From DQG towards DQG+T1+T2, one inequality at a time: H₂CSiH with C–H2 at 1.9 Å, (7e, 7o)

The model geometry is planar Cs, with these bond lengths in Å: Si–C 1.72; C–H1 1.09; C–H2 1.09; Si–H3 1.50. Angles: H1–C–Si 121°, H2–C–Si 123°, H3–Si–C 121°. Dihedral: H1–C–Si–H3 0°. From there C–H2 is set to 1.9 Å, the pieces moving rigidly. H is the Coulomb Hamiltonian of 7 electrons in the 7 natural orbitals of a ²A′ CASSCF/cc-pVDZ solution, with 8 inner orbitals (7 a′, 1 a″) kept full. This finite model is defined by its integrals in double precision, and its lower bounds say nothing about the continuum.

Orbitals (Cs labels; main atomic weights):
1 (a′): σ(C–H1); H1 1s 41%, C 2p 40%
2 (a″): π(Si–C); C 2p 54%, Si 3p 45%
3 (a′): σ(C–H2); H2 1s 49%, C 2p 41%
4 (a′): on Si; Si 3p 62%, Si 3s 27%
5 (a′): σ*(C–H2); H2 1s 50%, C 2p 38%
6 (a″): π*(Si–C); Si 3p 54%, C 2p 46%
7 (a′): σ*(C–H1); H1 1s 55%, C 2p 30%

The determinant Φ with occupations |2221000⟩ and unpaired spins up lies at −328.2900 hartree. E is H's lowest doublet eigenvalue, in millihartree (mEh) from there, and −E will be called the correlation energy. Starting from the DQG lower bound, how much does each short violated inequality of type T1 or T2 buy?

Energy bounds are rounded outwards (lower ones down, upper ones up). The gaps and percentages that follow come from the printed numbers.

⟨H⟩ is linear in the one- and two-electron density matrices (the moments), so its minimum under conditions that every state obeys is a lower bound, here certified in interval arithmetic. The minimizing moments are called the optimum. With annihilators a, occupations n = a†a and their total N, ⟨B†B⟩ ≥ 0 for any linear combination B of monomials aa (D), a†a† (Q) or a†a (G). For aaa (T1) or a†aa (T2), the three-electron terms cancel in ⟨B†B + BB†⟩ ≥ 0. With S_z = S = 1/2, the sum rules are ⟨X(N↑ − 4)⟩ = ⟨X(N↓ − 3)⟩ = ⟨XS₊⟩ = 0 for X = 1 or a†a.

Full CI (404 ²A′ functions) gives a state Ψ with the leading weights |2221000⟩ 0.835, |2201200⟩ 0.069, |2021020⟩ 0.045, |2121010⟩ 0.018, |2111110⟩ 0.011, |0221002⟩ 0.0060 and occupations 1.977, 1.863, 1.833, 1.001, 0.167, 0.137, 0.021. Ψ proves E ≤ −110.055 and is numerically exact, so a lower bound's gap to that is its own slack. DQG gives E ≥ −119.34, a gap of 8.4% of the correlation energy, and DQG+T1+T2 gives E ≥ −110.498 (0.40%, in 7.7 s). Each step below finds a few monomials that expose a violation in the last optimum, imposes the condition on all their combinations (a small block of its matrix), and minimizes again. Progress is given as a share of the way from DQG to DQG+T1+T2. Moments are uncertified, and those of the DQG optimum include the occupations 1.972, 1.842, 1.826, 1.001, 0.183, 0.149, 0.026.

Step 1. The optimum violates T1 on orbitals 2 [π(Si–C)], 3 [σ(C–H2)], 5 [σ*(C–H2)] and 6 [π*(Si–C)]. Take B₁ = a₆↑a₅↓a₃↓ and B₂ = a₅↑a₃↓a₂↓ (braces are anticommutators).
rounded mean of | Ψ | DQG
{B₁†, B₁} = n₃↓n₅↓n₆↑ + (1−n₃↓)(1−n₅↓)(1−n₆↑) = 1 − n₃↓ − n₅↓ − n₆↑ + n₃↓n₅↓ + n₃↓n₆↑ + n₅↓n₆↑ | 0.006 | 0.003
{B₂†, B₂} = n₂↓n₃↓n₅↑ + (1−n₂↓)(1−n₃↓)(1−n₅↑) | 0.001 | −0.001
{B₁†, B₂} = −[n₃↓ + (1−n₃↓)]a†₅↓a†₆↑a₅↑a₂↓ = −a†₅↓a†₆↑a₅↑a₂↓ | 0.000 | 0.006
The last column's −0.001 for B₂ is already impossible, and the cross term makes it worse. For B = B₁ − B₂, ⟨B†B + BB†⟩ = 0.003 − 0.001 − 2×0.006 = −0.010, against 0.007 in Ψ. Then E ≥ −119.30, up by 0.04, and 0.5% of the way.

Step 2. The optimum violates T2 on orbitals 2 [π(Si–C)], 3 [σ(C–H2)], 5 [σ*(C–H2)] and 6 [π*(Si–C)]. Take B₁ = a†₃↑a₅↑a₂↓ and B₂ = a†₃↑a₆↑a₃↓.
rounded mean of | Ψ | after step 1
{B₁†, B₁} = n₂↓(1−n₃↑)n₅↑ + (1−n₂↓)n₃↑(1−n₅↑) = n₃↑ − n₂↓n₃↑ + n₂↓n₅↑ − n₃↑n₅↑ | 0.134 | 0.135
{B₂†, B₂} = (1−n₃↑)n₃↓n₆↑ + n₃↑(1−n₃↓)(1−n₆↑) | 0.007 | 0.001
{B₁†, B₂} = [(1−n₃↑) + n₃↑]a†₂↓a†₅↑a₆↑a₃↓ = a†₂↓a†₅↑a₆↑a₃↓ | 0.026 | 0.031
In the last column the cross term's size exceeds the Cauchy–Schwarz limit √(0.135×0.001) = 0.012. For B = B₁ − 3B₂, ⟨B†B + BB†⟩ = 0.135 + 9×0.001 − 6×0.031 = −0.042, against 0.041 in Ψ. Then E ≥ −119.26, up by 0.04, and 0.9% of the way.

Step 3. The optimum violates T2 on orbitals 2 [π(Si–C)], 3 [σ(C–H2)], 5 [σ*(C–H2)] and 6 [π*(Si–C)]. Take B₁ = a†₆↑a₅↓a₅↑ and B₂ = a†₂↑a₅↓a₃↑.
rounded mean of | Ψ | after step 2
{B₁†, B₁} = n₅↑n₅↓(1−n₆↑) + (1−n₅↑)(1−n₅↓)n₆↑ = n₆↑ + n₅↑n₅↓ − n₅↑n₆↑ − n₅↓n₆↑ | 0.133 | 0.123
{B₂†, B₂} = (1−n₂↑)n₃↑n₅↓ + n₂↑(1−n₃↑)(1−n₅↓) | 0.007 | 0.001
{B₁†, B₂} = [n₅↓ + (1−n₅↓)]a†₂↑a†₅↑a₆↑a₃↑ = a†₂↑a†₅↑a₆↑a₃↑ | 0.026 | 0.032
In the last column the cross term's size exceeds the Cauchy–Schwarz limit √(0.123×0.001) = 0.011. For B = B₁ − 3B₂, ⟨B†B + BB†⟩ = 0.123 + 9×0.001 − 6×0.032 = −0.060, against 0.040 in Ψ. Then E ≥ −119.19, up by 0.07, and 1.7% of the way.

Step 4. The optimum violates T2 on orbitals 2 [π(Si–C)], 3 [σ(C–H2)], 5 [σ*(C–H2)] and 6 [π*(Si–C)]. Take B₁ = a†₂↓a₃↓a₃↑ and B₂ = a†₆↓a₅↓a₃↑.
rounded mean of | Ψ | after step 3
{B₁†, B₁} = (1−n₂↓)n₃↑n₃↓ + n₂↓(1−n₃↑)(1−n₃↓) = n₂↓ − n₂↓n₃↑ − n₂↓n₃↓ + n₃↑n₃↓ | 0.134 | 0.135
{B₂†, B₂} = n₃↑n₅↓(1−n₆↓) + (1−n₃↑)(1−n₅↓)n₆↓ | 0.007 | 0.002
{B₁†, B₂} = [n₃↑ + (1−n₃↑)]a†₃↓a†₆↓a₅↓a₂↓ = a†₃↓a†₆↓a₅↓a₂↓ | 0.026 | 0.033
In the last column the cross term's size exceeds the Cauchy–Schwarz limit √(0.135×0.002) = 0.016. For B = B₁ − 3B₂, ⟨B†B + BB†⟩ = 0.135 + 9×0.002 − 6×0.033 = −0.045, against 0.041 in Ψ. Then E ≥ −119.14, up by 0.05, and 2.3% of the way.

Step 5. The optimum violates T1 on orbitals 2 [π(Si–C)] and 6 [π*(Si–C)]. For B = a₆↑a₂↓a₂↑, {B†, B} = n₂↑n₂↓n₆↑ + (1−n₂↑)(1−n₂↓)(1−n₆↑) = 1 − n₂↑ − n₂↓ − n₆↑ + n₂↑n₂↓ + n₂↑n₆↑ + n₂↓n₆↑ has the mean 0.001 in Ψ, but −0.003 in that optimum. Then E ≥ −119.08, up by 0.06, and 2.9% of the way.

Step 6. The optimum violates T2 on orbitals 2 [π(Si–C)], 3 [σ(C–H2)], 5 [σ*(C–H2)] and 6 [π*(Si–C)]. Take B₁ = a†₃↓a₅↓a₂↑ and B₂ = a†₃↓a₆↓a₃↑.
rounded mean of | Ψ | after step 5
{B₁†, B₁} = n₂↑(1−n₃↓)n₅↓ + (1−n₂↑)n₃↓(1−n₅↓) = n₃↓ − n₂↑n₃↓ + n₂↑n₅↓ − n₃↓n₅↓ | 0.1224 | 0.1218
{B₂†, B₂} = n₃↑(1−n₃↓)n₆↓ + (1−n₃↑)n₃↓(1−n₆↓) | 0.0064 | 0.0045
{B₁†, B₂} = [(1−n₃↓) + n₃↓]a†₂↑a†₅↓a₆↓a₃↑ = a†₂↑a†₅↓a₆↓a₃↑ | 0.0241 | 0.0314
In the last column the cross term's size exceeds the Cauchy–Schwarz limit √(0.1218×0.0045) = 0.0234. For B = B₁ − 3B₂, ⟨B†B + BB†⟩ = 0.1218 + 9×0.0045 − 6×0.0314 = −0.0261, against 0.0354 in Ψ. Then E ≥ −119.05, up by 0.03, and 3.3% of the way.

Step 7. The optimum violates T2 on orbitals 1 [σ(C–H1)], 3 [σ(C–H2)] and 7 [σ*(C–H1)]. For B = a†₃↓a₇↓a₁↓, {B†, B} = n₁↓(1−n₃↓)n₇↓ + (1−n₁↓)n₃↓(1−n₇↓) = n₃↓ − n₁↓n₃↓ + n₁↓n₇↓ − n₃↓n₇↓ has the mean 0.002 in Ψ, but −0.003 in that optimum. Then E ≥ −119.01, up by 0.04, and 3.7% of the way.

Step 8. The optimum violates T2 on orbitals 2 [π(Si–C)], 3 [σ(C–H2)], 4 [on Si], 5 [σ*(C–H2)] and 6 [π*(Si–C)]. Take B₁ = a†₄↑a₆↓a₄↓, B₂ = a†₅↑a₆↓a₃↓ and B₃ = a†₆↑a₆↓a₂↓.
rounded mean of | Ψ | after step 7
{B₁†, B₁} = (1−n₄↑)n₄↓n₆↓ + n₄↑(1−n₄↓)(1−n₆↓) = n₄↑ − n₄↑n₄↓ − n₄↑n₆↓ + n₄↓n₆↓ | 0.924 | 0.918
{B₂†, B₂} = n₃↓(1−n₅↑)n₆↓ + (1−n₃↓)n₅↑(1−n₆↓) | 0.123 | 0.124
{B₃†, B₃} = n₂↓(1−n₆↑)n₆↓ + (1−n₂↓)n₆↑(1−n₆↓) | 0.020 | 0.019
{B₁†, B₂} = −[n₆↓ + (1−n₆↓)]a†₄↓a†₅↑a₄↑a₃↓ = −a†₄↓a†₅↑a₄↑a₃↓ | 0.010 | −0.007
{B₁†, B₃} = −[n₆↓ + (1−n₆↓)]a†₄↓a†₆↑a₄↑a₂↓ = −a†₄↓a†₆↑a₄↑a₂↓ | −0.110 | −0.125
{B₂†, B₃} = −[n₆↓ + (1−n₆↓)]a†₃↓a†₆↑a₅↑a₂↓ = −a†₃↓a†₆↑a₅↑a₂↓ | −0.026 | −0.029
For B = B₁ + B₂ + 6B₃, the last column gives ⟨B†B + BB†⟩ = 0.918 + 0.124 + 36×0.019 − 2×0.007 − 12×0.125 − 12×0.029 = −0.136, against 0.155 in Ψ. Then E ≥ −118.93, up by 0.08, and 4.6% of the way.

Some later steps, taken in the same way:
step | type | the block's lowest eigenvalue | E ≥ | of the way | gap over −E
10 | T1 | −0.0023 | −118.89 | 5.1% | 8.0%
15 | T2 | −0.0023 | −118.71 | 7.1% | 7.9%
20 | T1 | −0.0038 | −118.56 | 8.8% | 7.7%
30 | T1 | −0.0015 | −118.38 | 11% | 7.6%
40 | T1 | −0.0020 | −118.16 | 13% | 7.4%

At step 10, withdrawing the block of step 1, 2, 3, 4, 5, 6, 7 or 8 would cost 0.09, under 0.01, 0.04, 0.08, 0.09, 0.04, 0.03 or 0.11 mEh. After step 40, the whole matrices still have an eigenvalue of −0.011 in T1 and −0.016 in T2.